Classical Heisenberg spins on the Kekulé-distorted honeycomb lattice, with J₁, J₂, J₃ and J₅

The infinite Kekulé-distorted honeycomb lattice has sites (0,−2), (2,−2), (−2,0), (2,0), (−2,2), (0,2), repeated with periods (7,0) and (0,7), with metric R² = x² + xy + y². Each site has a classical unit vector S in three dimensions, and H = Σ J Sᵢ·Sⱼ, counting each pair once, with couplings labelled by symmetry class.

class | R² | example | pairs per site
1 | 4 | (2,0) to (0,2) | 1
2 | 9 | (2,0) to (5,0) | 1/2
3 | 12 | (−2,0) to (0,2) | 1
5 | 19 | (5,0) to (0,2) | 2

Bound the ground-state energy per site, E₀, for (J₁, J₂, J₃, J₅) = (6, 4, 5, −1), (4, −2, −2, −1), (−8, 3, −4, 4) and (10, 10, 3, 8).

Decimal bounds are rounded outwards (lower ones down, upper ones up). Gaps come from the printed bounds.

The Luttinger–Tisza method relaxes |S| = 1 on every site to ⟨|S|²⟩ = 1 on average. The energy is then a quadratic form in Fourier modes, so E₀ ≥ min λ(k), where λ is the lowest eigenvalue of Λ = ½ Σ J e^(ik·r), summed over the separations r from one sublattice to another. Here k·r = ux + vy, and the sublattices are those of (0,2), (2,0), (0,−2), (−2,0), (2,−2) and (−2,2). The nonzero upper entries are
Λ₁₂ = (1/2)J₁ e^(i(2u−2v))
Λ₁₃ = (1/2)J₂ e^(3iv)
Λ₁₄ = Λ₂₃ = (1/2)J₃ e^(i(−2u−2v)) + (1/2)J₅(e^(i(5u−2v)) + e^(i(−2u+5v)))
Λ₁₅ = (1/2)J₃ e^(i(2u−4v)) + (1/2)J₅(e^(i(2u+3v)) + e^(i(−5u+3v)))
Λ₁₆ = (1/2)J₁ e^(−2iu)
Λ₂₄ = (1/2)J₂ e^(3iu)
Λ₂₅ = (1/2)J₁ e^(−2iv)
Λ₂₆ = (1/2)J₃ e^(i(−4u+2v)) + (1/2)J₅(e^(i(3u+2v)) + e^(i(3u−5v)))
Λ₃₄ = (1/2)J₁ e^(i(−2u+2v))
Λ₃₅ = (1/2)J₁ e^(2iu)
Λ₃₆ = (1/2)J₃ e^(i(−2u+4v)) + (1/2)J₅(e^(i(5u−3v)) + e^(i(−2u−3v)))
Λ₄₅ = (1/2)J₃ e^(i(4u−2v)) + (1/2)J₅(e^(i(−3u+5v)) + e^(i(−3u−2v)))
Λ₄₆ = (1/2)J₁ e^(2iv)
Λ₅₆ = (1/2)J₂ e^(i(3u−3v))

Symmetric points of the zone, with some exact eigenvalues, are:
k₁ = (0°, 0°): (J₁ − J₂ − J₃ − 2J₅)/2 (×2), (J₂ − J₁ − J₃ − 2J₅)/2 (×2), (2J₃ + 4J₅ − 2J₁ − J₂)/2, (2J₁ + J₂ + 2J₃ + 4J₅)/2
k₂ = (25.7°, 0°): (2J₅ − J₁ − J₂ − J₃)/2, (J₁ + J₂ − J₃ + 2J₅)/2, and four more
k₃ = (−17.1°, 17.1°)

For (6, 4, 5, −1), in terms of each class's mean C = ⟨Sᵢ·Sⱼ⟩, the energy per site is E = 6C₁ + 2C₂ + 5C₃ − 2C₅ ≥ −15. A squared sum of the spins a, b, c, … of a cluster is never negative, and averaging it over the cluster's symmetry images constrains these means. Brackets give the classes of its pairs. Elaborate squares can do better than simple ones, but are listed only where they match the best bound from λ.
On the equilateral triangle a (2,−2), b (−2,0), c (0,2) [all pairs in class 3], ⟨|a + b + c|²⟩ = 3 + 6C₃, so L₁ = 1 + 2C₃ ≥ 0.
On the triangle a (2,0), b (−2,2), c (0,2) [ac, bc in class 1; ab in 3], L₂ = ⟨|a + b + c|²⟩ = 3 + 4C₁ + 2C₃ ≥ 0.
On (2,−2), (5,0), (0,2) [ac in 3; ab, bc in 5], L₃ = ⟨|a − b + c|²⟩ = 3 + 2C₃ − 4C₅ ≥ 0. So E + 17/2 = (1/2)L₁ + (3/2)L₂ + (1/2)L₃ + 2(1 + C₂) ≥ 0.
In floating point, λ = −5, −17/2, −7.3589 at the symmetric points. The least found is −17/2, at k₂.
Coplanar spins at azimuth k·r + φ on the site at r (one φ for each sublattice), with k = (34.3°, 17.1°), φ = (0°, −130.9°, 92°, −17.1°, 120°, −148°), all at polar angle 90° (as whenever none is given), have C = (−0.458877, −0.802815, −0.499998, 0.249999) and E ≤ −7.3588. Noncoplanar spins, optimized in the 24-site cell with periods (14,0), (0,14) (directions not listed), have C = (−1/2, −1, −1/2, 1/2) and E = −17/2. So E₀ = −17/2. Relative to the size of the upper bound, the gaps were 76% (bonds) and 0 (squares). The lower bound used only ⟨|S|²⟩ = 1, so it holds for every mode. The uniform mode has eigenvalue 11, so at magnetization M, E ≥ −17/2 + (39/2)M², and a field h ≥ 39, which adds −hM, saturates the spins.

For (4, −2, −2, −1), E = 4C₁ − C₂ − 2C₃ − 2C₅ ≥ −9.
On (2,0), (5,0), (0,2) [ac in 1; ab in 2; bc in 5], ⟨|a − b + 2c|²⟩ = 6 + 4C₁ − 2C₂ − 4C₅, so L₄ = 3 + 2C₁ − C₂ − 2C₅ ≥ 0. So E + 7 = L₄ + 2(1 + C₁) + 2(1 − C₃) ≥ 0.
Here λ = −7, −5.6904, −5.5826 at the symmetric points. The least found is −7, at k₁.
Collinear spins with k = (0°, 0°), φ = (0°, 180°, 180°, 0°, 0°, 180°) have C = (−1, −1, 1, 1) and E = −7. So E₀ = −7. The gaps were 29% (bonds) and 0 (squares).

For (−8, 3, −4, 4), E = −8C₁ + (3/2)C₂ − 4C₃ + 8C₅ ≥ −43/2.
On the sites of L₄, ⟨|2a + b − c|²⟩ = 6 − 4C₁ + 4C₂ − 2C₅, so L₅ = 3 − 2C₁ + 2C₂ − C₅ ≥ 0.
On (5,0), (0,2), (2,5) [all pairs in class 5], ⟨|a + b + c|²⟩ = 3 + 6C₅, so L₆ = 1 + 2C₅ ≥ 0. So E + 137/8 = (3/4)L₅ + (35/8)L₆ + (13/2)(1 − C₁) + 4(1 − C₃) ≥ 0.
Here λ = −15/2, −15.6888, −16.8459 at the symmetric points. The least found is −16.8459, at k₃. A grid of N steps along each reciprocal period misses at most B(2π/N)²/8, where B sums bounds on Λ's second derivatives in those phases. With B = 328/49, the grids N = 8, 64, 8192 (refined only where needed, in interval arithmetic) have the least λ = −16.6811, −16.8430, −16.8459, and so prove E₀ ≥ −17.20, −16.8511, −16.8460.
Coplanar spins with k = (17.1°, −17.1°), φ = (0°, −77°, −77°, 0°, −102.9°, 25.8°) have C = (0.989185, −0.621600, 0.999993, −0.499994) and E ≤ −16.8458. So −16.8460 ≤ E₀ ≤ −16.8458. The gaps were 28% (bonds), 1.7% (squares) and 0.0012% (Luttinger–Tisza, all from the grid and rounding).

For (10, 10, 3, 8), E = 10C₁ + 5C₂ + 3C₃ + 16C₅ ≥ −34.
On a (2,−2), b (2,0), c (5,0), d (0,2) [ab, bd in 1; bc in 2; ad in 3; ac, cd in 5], L₇ = ⟨|a + 2b + c + d|²⟩ = 7 + 8C₁ + 4C₂ + 2C₃ + 4C₅ ≥ 0.
On the sites of L₇, ⟨|a + b + c + d|²⟩ = 4 + 4C₁ + 2C₂ + 2C₃ + 4C₅, so L₈ = 2 + 2C₁ + C₂ + C₃ + 2C₅ ≥ 0. So E + 14 = 5L₆ + L₇ + L₈ ≥ 0.
Here λ = −19/2, −11.5926, −13.6603 at the symmetric points. The least found is −13.6603, at k₃. With B = 568/49, the grids N = 8, 64, 8192 have the least λ = −13.5539, −13.6589, −13.66025, and so prove E₀ ≥ −14.45, −13.673, −13.6603, in 0.1 s.
Coplanar spins with k = (17.1°, −17.1°), φ = (0°, 141.4°, 141.4°, 0°, −102.9°, −115.7°) have C = (−0.866023, −0.000000002, 0.999991, −0.499995) and E ≤ −13.6601. So −13.6603 ≤ E₀ ≤ −13.6601. The gaps were 149% (bonds), 2.5% (squares) and 0.0015% (Luttinger–Tisza, at the level of rounding).